Three lower bounds compared for a well between two plateaus

(a) A particle on the line has H = −d²/dx² + V with V = 60 tanh⁴x − (1/4) tanh x (ħ²/2m = 1). E₀ is its lowest energy. Bound E₀ by a solvable potential, by a factorization and by Temple's inequality.
(b) As in (a), with V = 60 tanh⁴x − 2 tanh x.

Bounds are rounded outwards (lower ones down, upper ones up), and energy variances are rounded up. Gaps, percentages and ratios of misses come from the rounded numbers as printed.

(a) Put t = tanh x ∈ (−1, 1), so that t′ = 1 − t² and V = 60t⁴ − t/4, which tends to 241/4 on the left and 239/4 on the right.

The Rosen–Morse potential V₀ = 12t² has levels eₙ = 12 − (3 − n)² while 3 − n > 0, and a continuum from 12. Since
  V − V₀ + 169/216 = 60t⁴ − 12t² − t/4 + 169/216 = (t − 1/3)²[60(t + 1/3)² + 3/8] + 23t²/24 ≥ 0
min–max gives E₀ ≥ 3 − 169/216 = 479/216.

For real W(x), integrating ‖ψ′ + Wψ‖² by parts gives H = A†A + U, with A = d/dx + W and U = V + W′ − W². As A†A ≥ 0, E₀ ≥ inf U, and a number lies under U if the difference can be written with no negative term. With W = bt³ + at, U = −b²t⁶ + (−2ab − 3b + 60)t⁴ + (−a² − a + 3b)t² − t/4 + a, and inf U is largest near a = 3.42 and b = 4.09. For W = 4t³ + 17t/5,
  W′ = −12t⁴ + 43t²/5 + 17/5 and W² = 16t⁶ + 136t⁴/5 + 289t²/25
  U = −16t⁶ + 104t⁴/5 − 74t²/25 − t/4 + 17/5
  U − 16/5 = −16t⁶ + 104t⁴/5 − 74t²/25 − t/4 + 1/5 = (t − 3/10)²[(t + 3/10)²[16(t + 1)(1 − t) + 48/25] + 247/625] + (241/12500 − 161t/12500) ≥ 0
so E₀ ≥ 16/5 = 3.2.

Let E₁ be the bottom of the rest of the spectrum. The Rosen–Morse potential V₀ = 30t² has levels eₙ = 30 − (5 − n)² while 5 − n > 0, and a continuum from 30. Since
  V − V₀ + 4 = 60t⁴ − 30t² − t/4 + 4 = 60(t² − 1/4)² + (1/4)(1 − t) ≥ 0
min–max gives E₁ ≥ 14 − 4 = 10. If E₁ ≥ ρ, then (H − E₀)(H − ρ) ≥ 0, so a state of mean energy η < ρ and variance σ² gives Temple's bounds η − σ²/(ρ − η) ≤ E₀ ≤ η.

For ψ = φ = (sech x)^(9/2), (H − 9/2)ψ = (60t⁴ − 99t²/4 − t/4)φ. Averaging over the normalized φ², (n + 9)⟨tⁿ⁺¹⟩ = n⟨tⁿ⁻¹⟩, so ⟨t⟩ = 0, ⟨t²⟩ = 1/10, ⟨t³⟩ = 0, ⟨t⁴⟩ = 1/40, ⟨t⁵⟩ = 0, ⟨t⁶⟩ = 1/112 and ⟨t⁸⟩ = 1/256. Then
  (ψ, (H − 9/2)ψ) = ⟨60t⁴ − 99t²/4 − t/4⟩ = 3/2 − 99/40 = −39/40
  ‖(H − 9/2)ψ‖² = ⟨3600t⁸ − 2970t⁶ − 30t⁵ + 9801t⁴/16 + 99t³/8 + t²/16⟩ = 225/16 − 1485/56 + 9801/640 + 1/160 = 2567/896
so η = 9/2 − 39/40 = 141/40 and σ² = 2567/896 − (39/40)² < 1.92. Thus E₀ ≥ 141/40 − 1.92/(10 − 141/40) = 33447/10360 > 3.228.

So 3.228 ≤ E₀ ≤ 3.525, a gap of 8.5% of the zero-point energy (3.49). Numerically (uncertified) E₀ ≈ 3.4713. On the same scale the lower bounds 2.217, 3.200 and 3.228 miss it by 36%, 7.8% and 7.0%, and the upper by 1.5%. Here Temple's inequality comes 0.2713/0.2433 ≈ 1.1 times closer than the factorization.

(b) Put t = tanh x ∈ (−1, 1), so that t′ = 1 − t² and V = 60t⁴ − 2t, which tends to 62 on the left and 58 on the right.

The Rosen–Morse potential V₀ = 63t²/4 − 7t/4 has levels eₙ = 63/4 − (7/2 − n)² − (49/64)/(7/2 − n)² while 7/2 − n > √14/4, and a continuum from 14. Since
  V − V₀ + 5/4 = 60t⁴ − 63t²/4 − t/4 + 5/4 = (t − 3/8)²[60(t + 3/8)² + 1/8] + (t − 5/64)² + 163/4096 ≥ 0
min–max gives E₀ ≥ 55/16 − 5/4 = 35/16.

With W = bt³ + at, U = −b²t⁶ + (−2ab − 3b + 60)t⁴ + (−a² − a + 3b)t² − 2t + a, and inf U is largest near a = 3.15 and b = 4.28. For W = 4t³ + 3t,
  W′ = −12t⁴ + 9t² + 3 and W² = 16t⁶ + 24t⁴ + 9t²
  U = −16t⁶ + 24t⁴ − 2t + 3
  U − 5/2 = −16t⁶ + 24t⁴ − 2t + 1/2 = (t − 1/4)²[(t + 1/4)²[16(t + 1)(1 − t) + 6] + 29/16] + (t − 35/64)² + 7/4096 ≥ 0
so E₀ ≥ 5/2 = 2.5.

The Rosen–Morse potential V₀ = 30t² − 5t/2 has levels eₙ = 30 − (5 − n)² − (25/16)/(5 − n)² while 5 − n > √5/2, and a continuum from 55/2. Since
  V − V₀ + 17/4 = 60t⁴ − 30t² + t/2 + 17/4 = 60(t² − 1/4)² + (1/2)(t + 1) ≥ 0
min–max gives E₁ ≥ 3559/256 − 17/4 = 2471/256 > 19/2.

For ψ = φ = (sech x)^(9/2), (H − 9/2)ψ = (60t⁴ − 99t²/4 − 2t)φ. Averaging over the normalized φ², (n + 9)⟨tⁿ⁺¹⟩ = n⟨tⁿ⁻¹⟩, so ⟨t⟩ = 0, ⟨t²⟩ = 1/10, ⟨t³⟩ = 0, ⟨t⁴⟩ = 1/40, ⟨t⁵⟩ = 0, ⟨t⁶⟩ = 1/112 and ⟨t⁸⟩ = 1/256. Then
  (ψ, (H − 9/2)ψ) = ⟨60t⁴ − 99t²/4 − 2t⟩ = 3/2 − 99/40 = −39/40
  ‖(H − 9/2)ψ‖² = ⟨3600t⁸ − 2970t⁶ − 240t⁵ + 9801t⁴/16 + 99t³ + 4t²⟩ = 225/16 − 1485/56 + 9801/640 + 2/5 = 14599/4480
so η = 9/2 − 39/40 = 141/40 and σ² = 14599/4480 − (39/40)² < 2.31. Thus E₀ ≥ 141/40 − 2.31/(19/2 − 141/40) = 30003/9560 > 3.13.

So 3.13 ≤ E₀ ≤ 3.53, a gap of 11% of the zero-point energy (3.73). Numerically (uncertified) E₀ ≈ 3.425. On the same scale the lower bounds 2.18, 2.50 and 3.13 miss it by 33%, 25% and 7.9%, and the upper by 2.8%. Here Temple's inequality comes 0.925/0.295 ≈ 3.1 times closer than the factorization.